Ising model on the cubic lattice of linked octahedra, with J₁, J₂, J₃ and h

The infinite cubic lattice of linked octahedra consists of the integer points (x, y, z) with exactly two coordinates divisible by 3, with metric R² = x² + y² + z². Each site has a spin σ = ±1, and H = Σ J σᵢσⱼ − Σ h σᵢ, counting each pair once, with couplings labelled by symmetry class.

class | R² | example | pairs per site
1 | 1 | (1,0,0) to (2,0,0) | 1/2
2 | 2 | (1,0,0) to (0,1,0) | 2
3 | 4 | (−1,0,0) to (1,0,0) | 1/2

Bound the ground-state energy per site, E₀, for (J₁, J₂, J₃, h) = (−4, 1, 3, 3), (8, 2, 1, 3), (−5, 2, 4, 9) and (4, 1, −1, 1).

With spatial averages M = ⟨σ⟩ and C = ⟨σᵢσⱼ⟩, the energy per site is E = (1/2)J₁C₁ + 2J₂C₂ + (1/2)J₃C₃ − hM. An inequality that holds in every state of a small cluster can be averaged over all the cluster's symmetry images. That makes it a linear constraint on these moments in any configuration, periodic or not. Below, a, b, c, … are the values on a cluster's sites, in order, and brackets give the classes of their pairs. Each step adds a constraint that the last optimum violates, and minimizes E again. The steps were picked from a wider search, with the final certificate known.

For (−4, 1, 3, 3), E = −3M − 2C₁ + 2C₂ + (3/2)C₃. Term by term, E ≥ −17/2 at the moments (M, C₁, C₂, C₃) = (1, 1, −1, −1).
On the pair a (−1,0,0), b (1,0,0) [in class 3], L₁ = ⟨(1−a)(1−b)⟩ = 1 − 2M + C₃ ≥ 0. It was −2 at the last optimum; now linear programming gives E ≥ −11/2 at (1, 1, −1, 1).
On (1,0,0), (0,1,0) [in class 2], L₂ = ⟨(1−a)(1−b)⟩ = 1 − 2M + C₂ ≥ 0. It was −2, but (0, 1, −1, −1) still reaches −11/2.
On the equilateral triangle a (1,0,0), b (0,1,0), c (0,0,1) [all pairs in class 2], ⟨(a+b+c)²⟩ = 3 + 6C₂ ≥ 1, as the sum is odd, so L₃ = 1 + 3C₂ ≥ 0. It was −2; now E ≥ −25/6 at (1/3, 1, −1/3, −1/3).
On the square a (0,−1,0), b (−1,0,0), c (1,0,0), d (0,1,0) [ab, ac, bd, cd in class 2; ad, bc in 3], ⟨(a+b+c+d−1)²⟩ = 5 − 8M + 8C₂ + 4C₃ ≥ 1, so L₄ = 1 − 2M + 2C₂ + C₃ ≥ 0. It was −2/3; now E ≥ −7/2 at (1/2, 1, 0, 0).
The certificate is E + 7/2 = (1/2)L₁ + L₄ + 2(1 − C₁), in which no term is negative. From above, a search of periodic cells suggests σ = −1 only where x + 3y + z ≡ 1, 2 mod 6 (12-site cell). Per cell 0 of 6, 12 of 24 and 4 of 6 pairs are antiparallel, and the moments are (1/3, 1, 0, −1/3), so E₀ = −7/2.
Relative to the ordering energy (a uniformly random configuration’s energy minus this one’s), 7/2, the gap went 143%, 57%, 57%, 19%, 0, and dropping one constraint reopens it to 29% (L₁) or 19% (L₄). The simpler choice of σ = −1 only where y ≡ 1, 2 mod 3 (6-site cell) has moments (1/3, 1, −1/3, 1), so the certificate's nonzero terms are L₁ = 4/3 and L₄ = 2/3, and it lies (1/2)·(4/3) + 2/3 = 4/3 above the lower bound.

For (8, 2, 1, 3), E = −3M + 4C₁ + 4C₂ + (1/2)C₃. With L₁ to L₄, E ≥ −37/6 at (1/3, −1, −1/3, 1/3).
On (1,0,0), (2,0,0) [in class 1], L₅ = ⟨(1−a)(1−b)⟩ = 1 − 2M + C₁ ≥ 0. It was −2/3; now E ≥ −11/2 at (0, −1, −1/3, −1/3).
On a (0,−1,0), b (−1,0,0), c (1,0,0), d (0,1,0), e (0,0,1) [ab, ac, ae, bd, be, cd, ce, de in 2; ad, bc in 3], ⟨(a+b+c+d+e)²⟩ = 5 + 16C₂ + 4C₃ ≥ 1, so L₆ = 1 + 4C₂ + C₃ ≥ 0. It was −2/3; now E ≥ −31/6 at (0, −1, −1/3, 1/3).
The certificate is E + 31/6 = (2/3)L₃ + (3/2)L₅ + (1/2)L₆ + (5/2)(1 + C₁). Take σ = −1 only at (0,0,−1), (−1,0,0), (2,0,0), (0,2,0), (0,0,1), (0,1,3), with periods (3,3,0), (3,0,3), (0,3,3) (12-site cell). Per cell 6 of 6, 16 of 24 and 2 of 6 pairs are antiparallel, which matches the optimum, so E₀ = −31/6.
Relative to the ordering energy, 31/6, the gap went 19%, 6.5%, 0, and dropping one constraint reopens it to 6.5% (L₃), 19% (L₅) or 6.5% (L₆). For general couplings the multipliers are (2J₂ − 2J₃)/3 on L₃, h/2 on L₅, J₃/2 on L₆ and (J₁ − h)/2 on (1 + C₁). Varying J₃ alone, the proof holds for 0 ≤ J₃ ≤ 2. Below 0 the structure is beaten by σ = −1 only where x + 3y + z ≡ 0, 1, 5 mod 6 (12-site cell), with moments (0, −1, −1/3, 1). Above 2 it is beaten by σ = −1 only where x + y + z ≡ 1 mod 3 (6-site cell), with moments (0, −1, 0, −1).

For (−5, 2, 4, 9), E = −9M − (5/2)C₁ + 4C₂ + 2C₃. With L₁ to L₆, E ≥ −7 at (1/2, 1, 0, 0).
On the sites of L₆, ⟨(a+b+c+d+e−2)²⟩ = 9 − 20M + 16C₂ + 4C₃ ≥ 1, so L₇ = 2 − 5M + 4C₂ + C₃ ≥ 0. It was −1/2; now E ≥ −67/10 at (3/5, 1, 1/5, 1/5).
On the regular octahedron a (0,0,−1), b (0,−1,0), c (−1,0,0), d (1,0,0), e (0,1,0), f (0,0,1) [ab, ac, ad, ae, bc, bd, bf, ce, cf, de, df, ef in 2; af, be, cd in 3], ⟨(a+b+c+d+e+f−3)²⟩ = 15 − 36M + 24C₂ + 6C₃ ≥ 1, so L₈ = 7 − 18M + 12C₂ + 3C₃ ≥ 0. It was −4/5; now E ≥ −13/2 at (2/3, 1, 1/3, 1/3).
The certificate is E + 13/2 = (5/4)L₁ + L₂ + (1/4)L₈ + (5/2)(1 − C₁). Take σ = −1 only where 3x + 3y + z ≡ 1, 2 mod 6 (12-site cell). Per cell 0 of 6, 8 of 24 and 2 of 6 pairs are antiparallel, which matches the optimum, so E₀ = −13/2.
Relative to the ordering energy, 13/2, the gap went 7.7%, 3.1%, 0, and dropping one constraint reopens it to 31% (L₁), 5.1% (L₂) or 3.1% (L₈). As M = 2/3 − (1/4)L₁ − L₂ + (1/12)L₈, any configuration within ε of E₀ has 2/3 − ε ≤ M ≤ 2/3 + (1/3)ε.

For (4, 1, −1, 1), E = −M + 2C₁ + 2C₂ − (1/2)C₃. With L₁ to L₈, E ≥ −19/6 at (0, −1, −1/3, 1).
The certificate is E + 19/6 = (2/3)L₃ + (1/2)L₅ + (3/2)(1 + C₁) + (1/2)(1 − C₃). Take σ = −1 only where x + 3y + z ≡ 0, 1, 5 mod 6 (12-site cell). Per cell 6 of 6, 16 of 24 and 0 of 6 pairs are antiparallel, which matches the optimum, so E₀ = −19/6.
Relative to the ordering energy, 19/6, dropping one constraint reopens the gap to 11% (L₃) or 11% (L₅). For general couplings the multipliers are 2J₂/3 on L₃, h/2 on L₅, (J₁ − h)/2 on (1 + C₁) and −J₃/2 on (1 − C₃). Varying J₃ alone, the proof holds for J₃ ≤ 0. Above 0 the structure is beaten by σ = −1 only at (0,0,−1), (−1,0,0), (2,0,0), (0,2,0), (0,0,1), (0,1,3), with periods (3,3,0), (3,0,3), (0,3,3) (12-site cell), with moments (0, −1, −1/3, 1/3).

The searches whose results were kept took 0.4 s.